Anticommuting sets for the transverse-field Ising model on a bow tie

Each site has a spin ½ with Pauli matrices X, Y, Z, and a string is a product of these. Enclose the lowest eigenvalue E₀ of
  (a) H = −3Z₁Z₂ − 3Z₁Z₃ − 3Z₂Z₃ − Z₃Z₄ − Z₃Z₅ − 3Z₄Z₅ − 2X₁ − 2X₂ − 2X₃ − 2X₄ − 2X₅
  (b) H = Z₁Z₂ + Z₁Z₃ + Z₂Z₃ + Z₃Z₄ + Z₃Z₅ + Z₄Z₅ − 2X₁ − 2X₂ − 2X₃ − 2X₄ − 2X₅

Bounds are rounded outwards (lower ones down, upper ones up). Percentages come from the rounded numbers as printed.

(a) Giving each term its own lowest eigenvalue, E₀ ≥ −24. These terms anticommute:
  Z₁Z₂ with X₁, X₂
  Z₁Z₃ with X₁, X₃
  Z₂Z₃ with X₂, X₃
  Z₃Z₄ with X₃, X₄
  Z₃Z₅ with X₃, X₅
  Z₄Z₅ with X₄, X₅
A sum Σ aP of mutually anticommuting strings squares to Σ a², so it is at least −√(Σ a²). Splitting the terms into such groups,
  −2X₁ − 3Z₁Z₂ ≥ −√(4 + 9) = −√13
  −2X₂ − 3Z₂Z₃ ≥ −√(4 + 9) = −√13
  −2X₃ − 3Z₁Z₃ ≥ −√(4 + 9) = −√13
  −2X₄ − Z₃Z₄ ≥ −√(4 + 1) = −√5
  −2X₅ − 3Z₄Z₅ ≥ −√(4 + 9) = −√13
  −Z₃Z₅ ≥ −1
and E₀ ≥ −1 − √5 − 4√13 ≥ −17.6583.

Putting a = ⟨P⟩ gives Σ⟨P⟩² ≤ 1 on any such set. These inequalities can be added with weights, even where the sets overlap. The weighted sets
  6 × {Z₁Z₂, X₁}
  6 × {Z₁Z₃, X₃}
  6 × {Z₂Z₃, X₂}
  2 × {Z₃Z₄, X₄}
  2 × {Z₃Z₅, X₅}
  3 × {Z₄Z₅, X₄}
  3 × {Z₄Z₅, X₅}
add up to 6⟨Z₁Z₂⟩² + 6⟨Z₁Z₃⟩² + 6⟨Z₂Z₃⟩² + 2⟨Z₃Z₄⟩² + 2⟨Z₃Z₅⟩² + 6⟨Z₄Z₅⟩² + 6⟨X₁⟩² + 6⟨X₂⟩² + 6⟨X₃⟩² + 5⟨X₄⟩² + 5⟨X₅⟩² ≤ 28. By Cauchy–Schwarz, with each squared coupling divided by its coefficient in that sum,
  ⟨H⟩² ≤ 28·(9/6 + 9/6 + 9/6 + 1/2 + 1/2 + 9/6 + 4/6 + 4/6 + 4/6 + 4/5 + 4/5) = 1484/5,
so E₀ ≥ −17.2279.

For an upper bound, take these blocks side by side (unnormalized, with Z = 1 on ↑):
  |↑↓⟩ + |↓↑⟩ + 7|↓↓⟩ on sites 1 and 3, with ⟨X₁⟩ = ⟨X₃⟩ = 14/51, ⟨Z₁⟩ = ⟨Z₃⟩ = −49/51, ⟨Z₁Z₃⟩ = 47/51
  |↑⟩ + 6|↓⟩ on site 2, with ⟨X₂⟩ = 12/37, ⟨Z₂⟩ = −35/37
  |↑↑⟩ + |↑↓⟩ + |↓↑⟩ + 4|↓↓⟩ on sites 4 and 5, with ⟨X₄⟩ = ⟨X₅⟩ = 10/19, ⟨Z₄⟩ = ⟨Z₅⟩ = −15/19, ⟨Z₄Z₅⟩ = 15/19
A term's mean is the product of its parts' means in the blocks. This gives ⟨H⟩ = −3·(−49/51)·(−35/37) − 3·(47/51) − 3·(−35/37)·(−49/51) − (−49/51)·(−15/19) − (−49/51)·(−15/19) − 3·(15/19) − 2·(14/51) − 2·(12/37) − 2·(14/51) − 2·(10/19) − 2·(10/19) ≤ −15.9552.

Hence −17.2279 ≤ E₀ ≤ −15.9552, a gap of 8.0% of the trial energy's depth below the spectrum's mean (at 0). Numerically (uncertified) E₀ ≈ −16.1617, so the lower bound has 84% of the slack. In the numerical ground state the sets have Σ⟨P⟩² ≈ 0.91, 0.89, 0.93, 0.86, 0.86, 0.89, 0.89. Equality in the bound would need, among other things, ⟨X₃⟩ ≈ 0.54, ⟨X₁⟩ ≈ 0.54 and ⟨X₂⟩ ≈ 0.54, where that state has 0.35, 0.41 and 0.41.

(b) Term by term, E₀ ≥ −16. Grouping the terms,
  −2X₁ + Z₁Z₂ ≥ −√(4 + 1) = −√5
  −2X₂ + Z₂Z₃ ≥ −√(4 + 1) = −√5
  −2X₃ + Z₁Z₃ ≥ −√(4 + 1) = −√5
  −2X₄ + Z₃Z₄ ≥ −√(4 + 1) = −√5
  −2X₅ + Z₃Z₅ ≥ −√(4 + 1) = −√5
  Z₄Z₅ ≥ −1
and E₀ ≥ −1 − 5√5 ≥ −12.1804.

The weighted sets
  4 × {Z₁Z₂, X₁}
  1 × {Z₁Z₂, X₂}
  2 × {Z₁Z₃, X₁}
  3 × {Z₁Z₃, X₃}
  5 × {Z₂Z₃, X₂}
  3 × {Z₃Z₄, X₃}
  2 × {Z₃Z₄, X₄}
  5 × {Z₃Z₅, X₅}
  4 × {Z₄Z₅, X₄}
  1 × {Z₄Z₅, X₅}
add up to 5⟨Z₁Z₂⟩² + 5⟨Z₁Z₃⟩² + 5⟨Z₂Z₃⟩² + 5⟨Z₃Z₄⟩² + 5⟨Z₃Z₅⟩² + 5⟨Z₄Z₅⟩² + 6⟨X₁⟩² + 6⟨X₂⟩² + 6⟨X₃⟩² + 6⟨X₄⟩² + 6⟨X₅⟩² ≤ 30. By Cauchy–Schwarz,
  ⟨H⟩² ≤ 30·(1/5 + 1/5 + 1/5 + 1/5 + 1/5 + 1/5 + 4/6 + 4/6 + 4/6 + 4/6 + 4/6) = 136,
so E₀ ≥ −2√34 ≥ −11.6620.

For an upper bound, take these blocks side by side:
  3|↑↑⟩ + 4|↑↓⟩ + 4|↓↑⟩ + 3|↓↓⟩ on sites 1 and 2, with ⟨X₁⟩ = ⟨X₂⟩ = 24/25, ⟨Z₁⟩ = ⟨Z₂⟩ = 0, ⟨Z₁Z₂⟩ = −7/25
  2|↑↑↑⟩ + 3|↑↑↓⟩ + 3|↑↓↑⟩ + 3|↑↓↓⟩ + 3|↓↑↑⟩ + 3|↓↑↓⟩ + 3|↓↓↑⟩ + 2|↓↓↓⟩ on sites 3, 4 and 5, with ⟨X₃⟩ = ⟨X₄⟩ = ⟨X₅⟩ = 30/31, ⟨Z₃⟩ = 0, ⟨Z₃Z₄⟩ = ⟨Z₃Z₅⟩ = ⟨Z₄Z₅⟩ = −5/31
This gives ⟨H⟩ = −7/25 − 5/31 − 5/31 − 5/31 − 2·(24/25) − 2·(24/25) − 2·(30/31) − 2·(30/31) − 2·(30/31) = −8068/775 ≤ −10.4103.

Hence −11.6620 ≤ E₀ ≤ −10.4103, a gap of 12% of the trial energy's depth below the spectrum's mean (at 0). Numerically E₀ ≈ −10.5879, so the lower bound has 86% of the slack. In the ground state the sets have Σ⟨P⟩² ≈ 0.95, 0.95, 0.96, 0.89, 0.96, 0.89, 0.96, 0.96, 0.95, 0.95. Equality in the bound would need, among other things, ⟨Z₁Z₂⟩ ≈ −0.51, ⟨Z₄Z₅⟩ ≈ −0.51 and ⟨Z₁Z₃⟩ ≈ −0.51, where that state has −0.17, −0.17 and −0.18.